Two-electron density-matrix bounds for doublet IrS at 3 Å, (15e, 10o)

The bond is stretched from 2.05 to 3 Å. H is the Coulomb Hamiltonian of 15 electrons in the 10 natural orbitals of a ²A₁ CASSCF/def2-SVP (core potential on Ir) solution, with 9 inner orbitals (5 a₁, 2 b₁, 2 b₂) kept full. This finite model is defined by its integrals in double precision, and its lower bounds say nothing about the continuum.

Orbitals (C2v labels; main atomic weights):
1 (a₁): S 3sσ
2 (b₁): S 3pπ
3 (a₁): Ir 5d
4 (a₂): Ir 5dδ
5 (b₁): Ir 5dπ
6 (a₁): σ; S 3p 67%, Ir 6s 29%
7 (b₂): π; Ir 5d 51%, S 3p 49%
8 (a₁): Ir 5d
9 (b₂): π*; S 3p 51%, Ir 5d 49%
10 (a₁): σ*; Ir 6s 59%, S 3p 33%

The determinant Φ with occupations |2222222100⟩ and unpaired spins up lies at −500.6133 hartree. E is H's lowest doublet eigenvalue, in millihartree (mEh) from there, and −E will be called the correlation energy. How closely does each positivity condition bound E, and what does it forbid?

Energy bounds are rounded outwards (lower ones down, upper ones up). The gaps and percentages that follow come from the printed numbers, and are rounded down where marked ≥.

⟨H⟩ is linear in the one- and two-electron density matrices (the moments), so its minimum under conditions that every state obeys is a lower bound, here certified in interval arithmetic. The minimizing moments are called the optimum. With annihilators a, occupations n = a†a and their total N, ⟨B†B⟩ ≥ 0 for any linear combination B of monomials aa (D), a†a† (Q) or a†a (G). For aaa (T1) or a†aa (T2), the three-electron terms cancel in ⟨B†B + BB†⟩ ≥ 0. T2′ is ⟨B†B + CC†⟩ ≥ 0, where C is of type a†aa and B adds single annihilators to it. The moments are averaged over the doublet (Ψ's below, too), and obey the sum rules ⟨S²⟩ = 3/4 and ⟨X(N − 15)⟩ = 0 for X = 1 or a†a. So the 15 electrons form 63/2 singlet and 147/2 triplet pairs, and the 5 holes 4 and 6. The 755 distinct moments fill blocks of these sizes.
operators | A₁ | A₂ | B₁ | B₂
D, Q, spin 0 | 22 | 9 | 12 | 12
D, Q, spin 1 | 12 | 9 | 12 | 12
G, spin 0 | 34 | 18 | 24 | 24
G, spin 1 | 34 | 18 | 24 | 24
T1, spin 1/2 | 93 | 73 | 82 | 82
T1, spin 3/2 | 24 | 32 | 32 | 32
T2, spin 1/2 | 284 | 220 | 248 | 248
T2, spin 3/2 | 117 | 105 | 114 | 114

H couples Φ by V = 175 mEh to a function with occupations |2222220120⟩ that lies Δ = 71 above it, so those two alone reach about Δ/2 − √(V² + Δ²/4) = −143. Full CI (846 ²A₁ functions) gives a state Ψ with the leading weights |2222222100⟩ 0.416, |2222220120⟩ 0.235, |2222221110⟩ 0.173, |2222211111⟩ 0.054, |2222202102⟩ 0.032, |2222200122⟩ 0.026 and occupations 1.999, 1.996, 1.994, 1.992, 1.985, 1.764, 1.203, 1.007, 0.814, 0.247. With such a weight, Φ may lie well above the Hartree–Fock determinant, which would make relative gaps look smaller. Another doublet lies only about 2.0 mEh higher, so an optimum may resemble a mixture of states more than Ψ. Ψ proves E ≤ −199.75 and is numerically exact, so a lower bound's gap to that is its own slack. Among cheaper upper bounds, CISD (101 functions) gives −175, CISDT (376 functions) gives −187.2 and CISDTQ (718 functions) gives −199.69, with excitations counted by orbital occupations.

In the ladder, Pauli caps each spin orbital at one electron. An eigenvalue is the least value of a condition's mean square over B with coefficients of norm 1, and the last column has those below −10⁻⁵ of the next two conditions, at each optimum.
conditions | E ≥ | gap | gap over −E | seconds | eigenvalues
D | −17611 | 17411.25 | 8717% | 0.2 | Q −6.5, G −49
D+Pauli | −14472 | 14272.25 | 7145% | 0.3 | Q −1.0, G −12
DQ | −1103 | 903.25 | 452% | 0.4 | G −1.4, T1 −0.50
DG | −372.3 | 172.55 | 86% | 0.5 | Q −0.51, T1 −0.33
DQG | −227.1 | 27.35 | 14% | 0.6 | T1 −0.042, T2 −0.071
DQG+T1 | −226.2 | 26.45 | 13% | 1.4 | T2 −0.062, T2′ −0.10
DQG+T2 | −212.91 | 13.16 | 6.6% | 8.8 | T2′ −0.022
DQG+T1+T2 | −212.91 | 13.16 | 6.6% | 9.7 | T2′ −0.022
DQG+T1+T2′ | −208.97 | 9.22 | 4.6% | 10 | –

D alone lets orbital 1 [S 3sσ] hold 7.14 electrons, and Pauli closes 18% of the D gap.

The D+Pauli optimum violates Q, for example on orbital 4 [Ir 5dδ]. For B = a†₄↑a†₄↓, B†B = (1−n₄↑)(1−n₄↓) = 1 − n₄↑ − n₄↓ + n₄↑n₄↓ has the rounded mean 0.000 in Ψ, but −1.000 in that optimum. In all, Q closes 94% of the D+Pauli gap. Imposing this inequality alone gives E ≥ −14437, or 0.3% of the gain from Q.

The DQ optimum violates G, for example on orbitals 4 [Ir 5dδ], 6 [σ] and 10 [σ*]. Take B₁ = a†₄↑a₆↑ and B₂ = a†₄↑a₁₀↑.
rounded mean of | Ψ | DQ
B₁†B₁ = (1−n₄↑)n₆↑ = n₆↑ − n₄↑n₆↑ | 0.003 | −0.050
B₂†B₂ = (1−n₄↑)n₁₀↑ = n₁₀↑ − n₄↑n₁₀↑ | 0.001 | −0.055
B₁†B₂ = (1 − n₄↑)a†₆↑a₁₀↑ | 0.000 | 0.552
The last column's −0.055 for B₂ is already impossible, and the cross term makes it worse. For B = B₁ − B₂, ⟨B†B⟩ = −0.050 − 0.055 − 2×0.552 = −1.209, against 0.004 in Ψ. In all, G closes 97% of the DQ gap. Imposing this 2×2 block alone gains next to nothing. All of G on these 3 orbitals gains next to nothing.

The DG optimum violates Q, for example on orbital 8 [Ir 5d]. For B = a†₈↑a†₈↓, B†B = (1−n₈↑)(1−n₈↓) = 1 − n₈↑ − n₈↓ + n₈↑n₈↓ has the rounded mean 0.000 in Ψ, but −0.124 in that optimum. In all, Q closes 84% of the DG gap. Imposing this inequality alone gives E ≥ −367.4, or 3.4% of the gain from Q.

The DQG optimum violates T1, for example on orbitals 6 [σ], 7 [π] and 10 [σ*]. Take B₁ = a₁₀↑a₇↓a₆↑ and B₂ = a₁₀↓a₇↑a₆↑ (braces are anticommutators).
rounded mean of | Ψ | DQG
{B₁†, B₁} = n₆↑n₇↓n₁₀↑ + (1−n₆↑)(1−n₇↓)(1−n₁₀↑) = 1 − n₆↑ − n₇↓ − n₁₀↑ + n₆↑n₇↓ + n₆↑n₁₀↑ + n₇↓n₁₀↑ | 0.049 | 0.016
{B₂†, B₂} = n₆↑n₇↑n₁₀↓ + (1−n₆↑)(1−n₇↑)(1−n₁₀↓) | 0.013 | −0.002
{B₁†, B₂} = [n₆↑ + (1−n₆↑)]a†₇↓a†₁₀↑a₁₀↓a₇↑ = a†₇↓a†₁₀↑a₁₀↓a₇↑ | −0.011 | 0.017
The last column's −0.002 for B₂ is already impossible, and the cross term makes it worse. For B = B₁ − B₂, ⟨B†B + BB†⟩ = 0.016 − 0.002 − 2×0.017 = −0.020, against 0.084 in Ψ. In all, T1 closes 3.3% of the DQG gap. Imposing this 2×2 block alone gains next to nothing. All of T1 on these 3 orbitals gains next to nothing.

The DQG optimum violates T2, for example on orbitals 6 [σ], 9 [π*] and 10 [σ*]. For B = a†₉↓a₁₀↑a₆↑, {B†, B} = n₆↑(1−n₉↓)n₁₀↑ + (1−n₆↑)n₉↓(1−n₁₀↑) = n₉↓ − n₆↑n₉↓ + n₆↑n₁₀↑ − n₉↓n₁₀↑ has the mean 0.013 in Ψ, but −0.027 in that optimum. In all, T2 closes 52% of the DQG gap. Imposing this inequality alone gives E ≥ −226.9, or 1.4% of the gain from T2. All of T2 on these 3 orbitals gives E ≥ −226.8, or 2.1% of that gain.

The DQG+T1 optimum violates T2, for example on orbitals 9 [π*] and 10 [σ*]. For B = a†₁₀↓a₁₀↑a₉↑, {B†, B} = n₉↑n₁₀↑(1−n₁₀↓) + (1−n₉↑)(1−n₁₀↑)n₁₀↓ = n₁₀↓ + n₉↑n₁₀↑ − n₉↑n₁₀↓ − n₁₀↑n₁₀↓ has the mean 0.022 in Ψ, but −0.023 in that optimum. In all, T2 closes 50% of the DQG+T1 gap. Imposing this inequality alone gains next to nothing. All of T2 on these 2 orbitals gains next to nothing.

T2′ closes 30% of the DQG+T1+T2 gap. Its eigenvalue −0.022 at that optimum belongs to B = 0.68 a₁₀↑ + 0.24 a₆↑ + 0.12 a†₁₀↓a₆↓a₆↑ + 0.11 a₃↑ + 0.11 a†₃↓a₁₀↓a₃↑ + …

The optima's moments, here and above, are uncertified. In this selection, n with no arrow counts both spins, and S is an orbital's spin.
rounded mean of | Ψ | DQG+T1+T2′ | DQG+T1 | DQG | DQ
n₁ | 1.999 | 1.997 | 1.997 | 1.997 | 1.996
n₂ | 1.996 | 1.790 | 1.761 | 1.773 | 1.555
n₃ | 1.994 | 1.728 | 1.732 | 1.725 | 1.964
n₄ | 1.992 | 1.691 | 1.698 | 1.704 | 1.001
n₅ | 1.985 | 1.615 | 1.446 | 1.468 | 1.902
n₆ | 1.764 | 1.725 | 1.764 | 1.751 | 1.494
n₇ | 1.203 | 1.553 | 1.635 | 1.644 | 1.292
n₈ | 1.007 | 1.381 | 1.461 | 1.451 | 1.050
n₉ | 0.814 | 1.159 | 1.151 | 1.152 | 1.252
n₁₀ | 0.247 | 0.362 | 0.355 | 0.336 | 1.494
a†₉↑a†₉↓a₇↓a₇↑ | −0.358 | −0.168 | −0.117 | −0.109 | −0.013
a†₁₀↑a†₁₀↓a₆↓a₆↑ | −0.248 | −0.238 | −0.263 | −0.270 | 0.000
a†₁₀↑a†₁₀↓a₃↓a₃↑ | −0.028 | −0.032 | −0.091 | −0.112 | 0.000
S₈·S₉ | −0.099 | −0.073 | −0.104 | −0.093 | −1.021
S₇·S₈ | −0.086 | −0.041 | −0.081 | −0.075 | −0.952

So −208.97 ≤ E ≤ −199.75. CISD provably holds at least 175/227.1 ≥ 77.0% of the correlation energy by DQG, and 175/208.97 ≥ 83.7% by DQG+T1+T2′.